Pairing of 10 active neutrons in the orbits above ⁴⁰Ca: quasi-spin bounds

Above a frozen core, the model keeps five levels (f7/2, p3/2, p1/2, f5/2, g9/2) at ε = 0, 2.1, 4, 6.5, 8.5 MeV, with room for 4, 2, 1, 3, 5 time-reversed pairs. Of the 10 neutrons, one in p3/2 and one in f5/2 stay unpaired (seniority 2), and their fixed energy 8.6 is left out. With p_j pairs in level j, and S₊ = Σ S_j₊ creating a pair in any state,
H = 4.2 p₂ + 8 p₃ + 13 p₄ + 17 p₅ − G S₊S₋, G = 1 MeV.
Bound the lowest energy E in this sector.

Bounds are rounded outwards (lower ones down, upper ones up), and the terms that go into them to the safe side. Gaps come from the printed numbers, unless stated otherwise.

Blocking leaves Ω = 4, 1, 1, 2, 5 places for 4 pairs. The levels are quasi-spins 2, 1/2, 1/2, 1, 5/2, with S_j₊S_j₋ = p_j(Ω_j − p_j + 1). The Fermi sea p = (4, 0, 0, 0, 0) gives E ≤ 0 − 1·(4·1) = −4. The total quasi-spin is ≤ 13/2, so its Casimir gives S₊S₋ ≤ 4·10 = 40 and E ≥ 0 − 1·40 = −40. The state φ that attains 40 fills each level to 4/13, and has energy (4/13)·123.2 − 40 ≤ −2.09.

Schur complement. The state φ draws 4 of 13 places without replacement, so its energy variance is (4·9/12)·[1864.64/13 − (123.2/13)²] ≤ 160.866. Orthogonal to φ the quasi-spin is ≤ 11/2, so S₊S₋ ≤ 3·9 and H ≥ 0 − 1·27 = −27. With φ's energy rounded down, the lower root of (−2.093 − E)(−27 − E) = 160.866 gives E ≥ −32.33.

Cauchy–Schwarz. With weights w = 0.39, 0.14, 0.09, 0.13, 0.25 of sum 1, S₊S₋ ≤ Σ S_j₊S_j₋/w_j, so H ≥ Σ f_j(p_j) with convex f_j:
f₁ = −(1/0.39) p(5 − p), increments −10.26, −5.13, 0, 5.13
f₂ = 4.2 p − (1/0.14) p(2 − p), increments −2.94
f₃ = 8 p − (1/0.09) p(2 − p), increments −3.11
f₄ = 13 p − (1/0.13) p(3 − p), increments −2.38, 13.00
f₅ = 17 p − (1/0.25) p(6 − p), increments −3.00, 5.00, 13.00, 21.00, 29.00
The 4 smallest increments end at −3.00 (next: −2.94) and give p = (2, 0, 1, 0, 1), so E ≥ −15.385 + 0 − 3.112 + 0 − 3 ≥ −21.50.

Barta. No off-diagonal element of H is positive, so E is at least the least local energy Hψ/ψ of any ψ > 0. With the amplitude Π x_j^p_j on each placement of the 4 pairs, Hψ/ψ = Σ 2ε_j p_j − G[4 + (Σ p_j/x_j)(Σ (Ω_j − p_j) x_j)]. For x = 1, 0.59, 0.46, 0.37, 0.3, the five lowest of the 36 fillings p and the highest are
(0, 1, 1, 0, 2): 46.2 − 1·(4 + 10.536·5.64) ≥ −17.23
(0, 0, 0, 0, 4): 68 − 1·(4 + (40/3)·6.09) ≥ −17.20
(0, 0, 1, 0, 3): 59 − 1·(4 + 12.174·5.93) ≥ −17.20
(3, 1, 0, 0, 0): 4.2 − 1·(4 + 4.695·3.7) ≥ −17.18
(4, 0, 0, 0, 0): 0 − 1·(4 + 4·3.29) ≥ −17.16
(2, 0, 0, 0, 2): 34 − 1·(4 + 8.667·4.69) ≥ −10.65
So E ≥ −17.23.

Two-level pieces. Write H as a sum of four pieces, each with one step of the spectrum and a share of G, so that E is at least the sum of their minima. With q pairs above level k, a piece is tridiagonal in q, for two quasi-spins that Perron–Frobenius makes maximal.
k | piece | quasi-spins | q | lowest ≥
1 | 4.2 q − 0.3 S₊S₋ | 2, 9/2 | 0 to 4 | −3.700
2 | 3.8 q − 0.26 S₊S₋ | 5/2, 4 | 0 to 4 | −4.269
3 | 5 q − 0.3 S₊S₋ | 3, 7/2 | 0 to 4 | −5.768
4 | 4 q − 0.14 S₊S₋ | 4, 5/2 | 0 to 4 | −3.323
Piece 1 has diagonal (−1.2, −0.3, 1.8, 5.1, 9.6) and off-diagonal −0.3·(6, √96, √126, √96). Shifted by 3.700, its pivots are 2.50, 2.10, 1.39, 0.662, 0.26 > 0.
Piece 2 has diagonal (−2.08, −0.62, 1.88, 5.42, 10) and off-diagonal −0.26·(8, √126, 12, 10). Shifted by 4.269, its pivots are 2.19, 1.67, 1.06, 0.475, 0.039 > 0.
Piece 3 has diagonal (−3.6, −0.7, 3.4, 8.7, 15.2) and off-diagonal −0.3·(√84, 12, √150, √96). Shifted by 5.768, its pivots are 2.17, 1.58, 0.970, 0.554, 5.4 > 0.
Summing all four, E ≥ −17.06.

The projected BCS state (S₁₊ + 0.65 S₂₊ + 0.45 S₃₊ + 0.31 S₄₊ + 0.25 S₅₊)⁴|blocked⟩/4! has a squared norm of about 9.09, the t⁴ coefficient of (1 + t)⁴ (1 + 0.4225 t) (1 + 0.2025 t) (1 + 0.0961 t)² (1 + 0.0625 t)⁵. It has ⟨p⟩ ≈ 2.66, 0.424, 0.243, 0.252, 0.422 and, from unrounded values, Σ 2ε_j⟨p_j⟩ ≤ 14.1766 and ⟨S₊S₋⟩ ≥ 28.6095, so E ≤ 14.1766 − 1·28.6095 ≤ −14.432. Barta's least and greatest local energies Hψ/ψ for a converged ψ > 0 (36 components, 20 ms) give −14.487 ≤ E ≤ −14.486, with ⟨p⟩ ≈ 2.67, 0.422, 0.242, 0.253, 0.411. That upper bound is a gain of 10.486 MeV on the sea, of which this projected state misses 0.51%.

The column G = 1 gives the gap from each lower bound above to −14.486, as a share of that gain. The other two use their own gains, and retuned, unrounded bounds.
method | G = 0.25 | G = 1 | G = 4 | time
Casimir | 3146% | 243% | 32% | <1 ms
Schur | 3469% | 170% | 4.0% | <1 ms
Cauchy–Schwarz | 2.4% | 67% | 36% | 50 ms
Barta | 194% | 26% | 0.90% | 30 ms
two-level pieces | 228% | 25% | 0.74% | 40 ms